LiBe⁶⁺ at a bond length of 5, lowest π state: bounding the mean distance from the nucleus of charge 3 from both sides by a moment bootstrap

An electron moves around two fixed nuclei on the z axis: A, of charge 4, at z = −2.5, and B, of charge 3, at z = 2.5. Its distances are a from A and b from B. E is the lowest level with angular momentum 1 about the z axis. In atomic units, without the constant Coulomb energy between A and B,
  H = −∇²/2 + V, with V = −4/a − 3/b.
Take it as known from a trial state that E ≤ −2.59527. The trial state's other means are not bounds, however. The task is to bound the mean distance from the nucleus of charge 3 in the exact state, without a basis set.

Use the prolate spheroidal coordinates λ = (a + b)/5 and μ = (a − b)/5, and let p = λ² − μ², so that λ ≥ 1, −1 ≤ μ ≤ 1 and V = 2μ/(5p) − 14λ/(5p). The lowest state is unique and has no nodes beyond those that its symmetry forces, so it is χ times a function of λ and μ, where χ = x + iy. As ∇²χ = 0, ∇²(χf) = χΔf, where Δf = ∇²f + 2∇χ·∇f/χ. Then
  |∇λ|² = 4(λ² − 1)/(25p), |∇μ|² = 4(1 − μ²)/(25p), ∇λ·∇μ = 0, Δλ = 16λ/(25p), Δμ = −16μ/(25p).
The quantity to bound is the mean of O = 5λ/2 − 5μ/2. In the trial state, which comes from a large variational calculation, this mean is about 5.08 (computed).

Let ψ be the lowest state, ⟨X⟩ the mean of X with weight |ψ|², and g = ∇ ln(ψ/χ). For any function f, ⟨f(H − E)⟩ = 0, which after integrating by parts reads
  ⟨f|g|²/2 + f(V − E) − Δf/4⟩ = 0.
For any vector field Y, integrating by parts gives
  ⟨Y·g + div Y/2⟩ = 0,
where div includes the weight |χ|², so that div(h∇v) = ∇h·∇v + hΔv. Here Y and ∇f must stay bounded near the charges, have no jumps, and grow at most like a power, so that no boundary term is left. The bootstrap keeps a few of these identities, forgets that they come from a wave function, and allows any probability distribution of the configuration and of g that satisfies them. The bound is the most extreme mean of any allowed distribution. An identity that this distribution already satisfies can't improve it alone. One that it violates may not either, if other distributions tie with it. To prove a bound, add the identities with multipliers, so that f and Y become sums. Completing the square in g gives
  ⟨f(V − E) − Δf/4 + div Y/2 − |Y|²/(2f)⟩ ≤ 0, provided that f ≥ 0.
As f ≥ 0, this stays true with E raised to −2.59527. Call the function in these brackets U. Then if O + U ≥ C everywhere, ⟨O⟩ ≥ C, and if O − U ≤ C everywhere, ⟨O⟩ ≤ C. “Proved” means that this was verified rigorously for all configurations by Bernstein subdivision. Proved bounds are rounded outwards. Limits are for ε → 0⁺, and a vanishing probability can still add to a mean that is large there. The distributions are rounded, so they meet even the kept identities only to within about 3% of their terms.

Each round scans a list of 26 simple identities for single additions, taking each f with its matching Y. It also looks for groups, by adding all the identities up to some degree and, if they gain, dropping the least useful in turn. It sets aside additions that gain too little, are numerically doubtful, or would bring more than 6 new identities or 14 in all. Of the rest it keeps the one with the largest estimate of ln(old gap/new gap)/(n + 1), even if another has a better bound. Here n is the number of identities added, and the gap is to the trial state's mean of O. Any other additions shown are picked afterwards, and only if their bounds are worse and don't nearly tie. The tests on the distributions also come afterwards, and play no part in the choice.

First the lower bound. Start with (1) and (2):
  (1) f = 1: ⟨|g|²⟩/2 + 2⟨μ/p⟩/5 − 14⟨λ/p⟩/5 − E = 0.
  (2) Y = ∇λ: ⟨∇λ·g⟩ + 8⟨λ/p⟩/25 = 0.
With f = 0.02 and Y = 0.3∇λ, ⟨O⟩ ≥ 0.1 is proved.

Round 1. Some of the candidate identities:
  (3) f = λ: ⟨λ|g|²⟩/2 − 4⟨λ/p⟩/25 − 14⟨λ²/p⟩/5 + 2⟨λμ/p⟩/5 − E⟨λ⟩ = 0.
  (4) Y = λ∇λ: ⟨λ∇λ·g⟩ + 2⟨λ²/p⟩/5 − 2⟨1/p⟩/25 = 0.
  (5) f = μ: ⟨μ|g|²⟩/2 + 4⟨μ/p⟩/25 − 14⟨λμ/p⟩/5 + 2⟨μ²/p⟩/5 − E⟨μ⟩ = 0.
  (6) Y = μ∇μ: ⟨μ∇μ·g⟩ + 2⟨1/p⟩/25 − 2⟨μ²/p⟩/5 = 0.
  (7) Y = ∇μ: ⟨∇μ·g⟩ − 8⟨μ/p⟩/25 = 0.
Adding identities to those kept so far would give (computed):
  (3) and (4): no gain (meaning under about 1% of what is left to gain)
  (5) and (6): ⟨O⟩ ≥ 4.1
  (7): ⟨O⟩ ≥ 0.3
Keep (5) and (6). Leaving one of them out would give, for example (computed):
  (5) alone: no gain
  (6) alone: ⟨O⟩ ≥ 3.4
With f = 4.8 + 0.7μ and Y = 24∇λ − 22μ∇μ, ⟨O⟩ ≥ 4.13 is proved.
The allowed distribution with the smallest ⟨O⟩ is about this one (computed), which no wave function has:
  probability 0.78 at λ = 1.196, μ = −0.81 (0.97 from A), with g = −5.67∇λ − 4.21∇μ
  probability 0.22 at λ = 1.219, μ = 0.79 (1.1 from B), with g = −4.48∇λ + 3.25∇μ

Round 2. Some of the candidate identities, tested on this distribution with E = −2.59527:
  (8) Y = λ∇μ: ⟨λ∇μ·g⟩ − 8⟨λμ/p⟩/25 = 0.
    Here the left side is −0.218 + 0.234 ≈ 0.016.
  (7) as above.
    Here the left side is −0.183 + 0.197 ≈ 0.014.
  (9) Y = μ³∇μ: ⟨μ³∇μ·g⟩ + 6⟨μ²/p⟩/25 − 14⟨μ⁴/p⟩/25 = 0.
    Here the left side is 0.149 + 0.197 − 0.299 ≈ 0.047.
Adding identities to those kept so far would give (computed):
  (8): no gain
  (7): no gain
  (9): ⟨O⟩ ≥ 4.56
Keep (9). With f = 4.9 + 0.7μ and Y = 24.3∇λ + (10μ³ − 30μ)∇μ, ⟨O⟩ ≥ 4.53 is proved.
One more round was tried, but did not end in a better proved bound.

Now the upper bound. Start with (1) and (2).
No bound is found with these alone, so the search first adds (3), (4), (5), (6), (8) and (10):
  (10) Y = μ∇λ: ⟨μ∇λ·g⟩ + 8⟨λμ/p⟩/25 = 0.
With f = 0.446 + 3.957λ − 4.402μ and Y = (4.631 + 19.6λ − 21.85μ)∇λ + (19.65λ − 22.17μ)∇μ, ⟨O⟩ ≤ 5.0928 is proved.
The allowed distribution with the largest ⟨O⟩ is about this one (computed), which no wave function has:
  probability 0.445 at λ = 1.216, μ = −0.75 (1.2 from A), with g = −5.24∇λ − 4.73∇μ
  probability 0.35 at λ = 1.205, μ = −0.86 (0.86 from A), with g = −5.23∇λ − 4.75∇μ
  probability 0.17 at λ = 1.205, μ = −0.88 (0.81 from A), with g = −5.22∇λ − 4.75∇μ
  probability 0.018 at λ = 4.5, μ = 1 (on the axis, 8.8 from B), with g = −5.12∇λ − 4.78∇μ
  probability 0.014 at λ = 1.25, μ = −0.4 (2.1 from A), with g = −5.29∇λ − 4.67∇μ
  probability 0.003 at λ = 1.01, μ = 0.985 (0.063 from B), with g = −27.2∇λ + 18.7∇μ

Round 1. Some of the candidate identities, tested on this distribution with E = −2.59527:
  (11) Y = λμ∇λ: ⟨λμ∇λ·g⟩ + 2⟨λ²μ/p⟩/5 − 2⟨μ/p⟩/25 = 0.
    Here the left side is 0.402 − 0.560 + 0.076 ≈ −0.082.
  (7) as above.
    Here the left side is −0.302 + 0.304 ≈ 0.002.
  (12) f = λ³: ⟨λ³|g|²⟩/2 + 6⟨λ/p⟩/25 − 18⟨λ³/p⟩/25 − 14⟨λ⁴/p⟩/5 + 2⟨λ³μ/p⟩/5 − E⟨λ³⟩ = 0.
    Here the left side is 7.09 + 0.37 − 1.68 − 8.67 − 0.66 + 8.77 ≈ 5.22.
  (13) Y = λ³∇λ: ⟨λ³∇λ·g⟩ + 14⟨λ⁴/p⟩/25 − 6⟨λ²/p⟩/25 = 0.
    Here the left side is −2.20 + 1.73 − 0.45 ≈ −0.92.
  (14) f = λ²: ⟨λ²|g|²⟩/2 + 2⟨1/p⟩/25 − 2⟨λ²/p⟩/5 − 14⟨λ³/p⟩/5 + 2⟨λ²μ/p⟩/5 − E⟨λ²⟩ = 0.
    Here the left side is 3.80 + 0.10 − 0.76 − 6.55 − 0.56 + 4.68 ≈ 0.71.
  (15) Y = λ²∇λ: ⟨λ²∇λ·g⟩ + 12⟨λ³/p⟩/25 − 4⟨λ/p⟩/25 = 0.
    Here the left side is −1.01 + 1.12 − 0.25 ≈ −0.14.
  (16) Y = λμ²∇λ: ⟨λμ²∇λ·g⟩ + 2⟨λ²μ²/p⟩/5 − 2⟨μ²/p⟩/25 = 0.
    Here the left side is −0.460 + 0.518 − 0.071 ≈ −0.013.
Adding identities to those kept so far would give (computed):
  (11): ⟨O⟩ ≤ 5.0918
  (7): no gain
  (12) and (13): ⟨O⟩ ≤ 5.0843
  (14) and (15): ⟨O⟩ ≤ 5.0845
  (16): no gain
Keep (12) and (13). With f = 0.44825 + 3.868λ − 4.318μ + 0.004λ³ and Y = (4.2553 + 19.5λ − 21.392μ − 0.02λ³)∇λ + (19.3λ − 21.74μ)∇μ, ⟨O⟩ ≤ 5.0846 is proved.
The allowed distribution with the largest ⟨O⟩ is about this one (computed), which no wave function has:
  probability 0.705 at λ = 1.32, μ = −0.8 (1.3 from A), with g = −5.22∇λ − 4.75∇μ
  probability 0.27 at λ = 1.077, μ = −0.84 (0.59 from A), with g = −5.24∇λ − 4.74∇μ
  probability 0.025 at λ = 2, μ = 1 (on the axis, 2.5 from B), with g = −5.57∇λ − 4.33∇μ

Round 2. Some of the candidate identities, tested on this distribution with E = −2.59527:
  (7) as above.
    Here the left side is −0.308 + 0.321 ≈ 0.013.
Adding identities to those kept so far would give (computed):
  (7): ⟨O⟩ ≤ 5.0816
Keep (7). With f = 0.83504 + 3.495λ − 4.343μ + 0.015λ³ and Y = (6.18 + 17.6λ − 21.36μ + 0.04λ³)∇λ + (2 + 17.5λ − 21.8μ)∇μ, ⟨O⟩ ≤ 5.0819 is proved.
One more round was tried, but did not end in a better proved bound.

Together, 4.53 ≤ ⟨O⟩ ≤ 5.0819.